Handy–Bessis bounds for the potential −0.1r³ + 2r⁴ (three dimensions, ℓ = 0)

A particle in three dimensions has H = p² + V(r), with V = −0.1r³ + 2r⁴ and ħ = 2m = 1. Its angular momentum is ℓ = 0. Bound the lowest level of this sector, E₀.

Bounds, including derived ones, are rounded outwards (lower ones down, upper ones up). Widths and widening factors come from the printed numbers.

The reduced radial function u obeys −u″ + Uu = Eu, with U = V, and vanishes at the origin like r. The lowest state has no node, so μₜ = ∫rᵗ Gu dr, with G = r, are the moments of a positive measure. For a test function Gh, (H − E)Gh = GR with
  R = −h″ − 2r⁻¹h′ + (2r⁴ − 0.1r³ − E)h.
At E = E₀, ∫GRu dr = 0. Taking h = rᵗ gives
  2μₜ₊₄ − 0.1μₜ₊₃ − Eμₜ − t(t + 1)μₜ₋₂ = 0
With μ₀ = 1, in terms of E, μ₁, μ₋₁, μ₂ and μ₃,
  μ₄ = 0.5E + 0.05μ₃
  μ₅ = (10E + 200Eμ₁ + 400μ₋₁ + μ₃)/400
  μ₆ = (24000 + 10E + 200Eμ₁ + 400μ₋₁ + 4000Eμ₂ + μ₃)/8000
  μ₇ = (24000 + 10E + 960000μ₁ + 200Eμ₁ + 400μ₋₁ + 4000Eμ₂ + μ₃ + 80000Eμ₃)/160000

Their Hankel matrix must be positive, also when weighted by r⁻¹. For instance,
  μ₂μ₄ − μ₃² = 0.5Eμ₂ + 0.05μ₂μ₃ − μ₃² ≥ 0
  μ₃μ₅ − μ₄² = −0.25E² − 0.025Eμ₃ + 0.5Eμ₁μ₃ + μ₃μ₋₁ ≥ 0
Where that fails, some h has R > 0, which the integral above forbids at E₀. At E = 3,
  h = r² − 4r + 4.2
  h′ = 2r − 4
  h″ = 2
  R = 2r⁶ − 8.1r⁵ + 8.8r⁴ − 0.42r³ − 3r² + 12r − 18.6 + 8r⁻¹
R is positive for r > 0, with minimum 0.33 at r ≈ 0.824. As h > 0 too, the local energy E + R/h exceeds E, and E₀ > 3 (Barta).
At E = 5.3,
  h = r⁴ − 5.6r³ + 10r² − 4.3r − 2.5
  h′ = 4r³ − 16.8r² + 20r − 4.3
  h″ = 12r² − 33.6r + 20
  R = 2r⁸ − 11.3r⁷ + 20.56r⁶ − 9.6r⁵ − 9.87r⁴ + 29.93r³ − 73r² + 89.99r − 46.75 + 8.6r⁻¹
R is positive for r > 0, with minimum 0.048 at r ≈ 1.33. Here h changes sign at r ≈ 1.80. Kept only where h < 0, so that hR < 0, the test function is a trial state of energy below E, so E₀ < 5.3.
The table has the best bounds found as more moments are used, each with an exactly checked h. Diagonalization guides the search for E. The interval's width is relative to the first excitation energy in this sector, E₁ − E₀ ≈ 9.79.

moments up to | matrix size | E₀ | width | seconds
r⁴ | 3 | ≥ −0.1 | — | 0.04
r⁶ | 4 | ≥ 3.4 | — | 0.06
r⁸ | 5 | [3.9, 5.13] | 0.13 | 0.08
r¹⁰ | 6 | [4.64, 5.02] | 0.039 | 0.09
r¹² | 7 | [4.65, 4.730] | 0.0082 | 0.1
r¹⁴ | 8 | [4.7114, 4.727] | 0.0016 | 0.1
r¹⁶ | 9 | [4.7116, 4.71470] | 3.2×10⁻⁴ | 0.2
r²⁰ | 11 | [4.71411, 4.714221] | 1.1×10⁻⁵ | 0.3
r²⁴ | 13 | [4.7142000, 4.7142037] | 3.8×10⁻⁷ | 0.4
r²⁸ | 15 | [4.71420290, 4.71420302] | 1.2×10⁻⁸ | 0.5

With moments up to r¹⁰: leaving out the matrix weighted by r⁻¹ widens the interval to [3.5, 5.6], by a factor of 5.5. Any positive factor may multiply both the measure and the test function, which changes the recursion. With moments up to r¹⁰, and factors scaled to the diagonalized state's size:

factor | E₀ | width
exp(−0.8r) | [4.49, 4.84] | 0.036
exp(−2r) | [4.56, 4.87] | 0.032
exp(−5r) | [4.27, 4.83] | 0.057
exp(−0.4r²) | [4.61, 4.741] | 0.013
exp(−r²) | [4.708, 4.750] | 0.0043
exp(−3r²) | [−35.4, 5.6] | 4.2

With the factor exp(−r²),
  R = −h″ + (4r − 2r⁻¹)h′ + (2r⁴ − 0.1r³ − 4r² + 6 − E)h
  2μₜ₊₄ − 0.1μₜ₊₃ − 4μₜ₊₂ + [2(2t + 3) − E]μₜ − t(t + 1)μₜ₋₂ = 0
At E = 4.4,
  h = r⁴ − 6r³ + 9r² − 2r + 16
  h′ = 4r³ − 18r² + 18r − 2
  h″ = 12r² − 36r + 18
  R = 2r⁸ − 12.1r⁷ + 14.6r⁶ + 19.1r⁵ + 13.8r⁴ − 75.2r³ + 2.4r² + 60.8r − 28.4 + 4r⁻¹
R is positive for r > 0, with minimum 0.89 at r ≈ 0.958. Also h > 0, so E₀ > 4.4.
At E = 4.83,
  h = r⁴ + 2r³ − 4.5r² − 0.1r − 14
  h′ = 4r³ + 6r² − 9r − 0.1
  h″ = 12r² + 12r − 9
  R = 2r⁸ + 3.9r⁷ − 13.2r⁶ − 7.75r⁵ + 7.18r⁴ + 28.14r³ − 5.265r² − 24.517r + 10.62 + 0.2r⁻¹
R is positive for r > 0, with minimum 0.11 at r ≈ 0.681. Here h changes sign at r ≈ 2.01, so E₀ < 4.83.

moments up to | E₀ with this factor | width | seconds
r⁴ | ≥ 3.8 | — | 0.04
r⁶ | [4.0, 5.6] | 0.16 | 0.06
r⁸ | [4.52, 4.80] | 0.029 | 0.07
r¹⁰ | [4.708, 4.750] | 0.0043 | 0.1
r¹² | [4.709, 4.7151] | 6.2×10⁻⁴ | 0.1
r¹⁴ | [4.71397, 4.7148] | 8.5×10⁻⁵ | 0.2
r¹⁶ | [4.714159, 4.71426] | 1.0×10⁻⁵ | 0.2
r²⁰ | [4.71420260, 4.7142047] | 2.1×10⁻⁷ | 0.3

Together, these bounds put E₀ in [4.71420290, 4.71420302].

Let E* be the lowest level for ℓ = 1. With test functions r² exp(−r²) h,
  R = −h″ + (4r − 4r⁻¹)h′ + (2r⁴ − 0.1r³ − 4r² + 10 − E)h
  2μₜ₊₄ − 0.1μₜ₊₃ − 4μₜ₊₂ + [2(2t + 5) − E]μₜ − t(t + 3)μₜ₋₂ = 0
  μ₄ = −5 + 0.5E + 2μ₂ + 0.05μ₃
  μ₅ = (−100 + 10E − 2800μ₁ + 200Eμ₁ + 800μ₋₁ + 40μ₂ + 801μ₃)/400
  μ₆ = (−40100 + 8010E − 2800μ₁ + 200Eμ₁ + 800μ₋₁ − 39960μ₂ + 4000Eμ₂ + 1601μ₃)/8000
At E = 8.7,
  h = r⁴ − 5r³ + 7r² − 3.86r + 5.5
  h′ = 4r³ − 15r² + 14r − 3.86
  h″ = 12r² − 30r + 14
  R = 2r⁸ − 10.1r⁷ + 10.5r⁶ + 11.58r⁵ + 0.686r⁴ − 51.61r³ + 15.1r² + 69.542r − 62.85 + 15.44r⁻¹
R is positive for r > 0, with minimum 0.028 at r ≈ 1.21. Also h > 0, so E* > 8.7.
At E = 9.4,
  h = r² − 1.6r − 1.2
  h′ = 2r − 1.6
  h″ = 2
  R = 2r⁶ − 3.3r⁵ − 6.24r⁴ + 6.52r³ + 13.4r² − 7.36r − 10.72 + 6.4r⁻¹
R is positive for r > 0, with minimum 0.18 at r ≈ 0.766. Here h changes sign at r ≈ 2.16, so E* < 9.4.
Moments up to r²⁰ put E* in [8.8331318, 8.8331341], and E* − E₀ in [4.11892878, 4.11893120].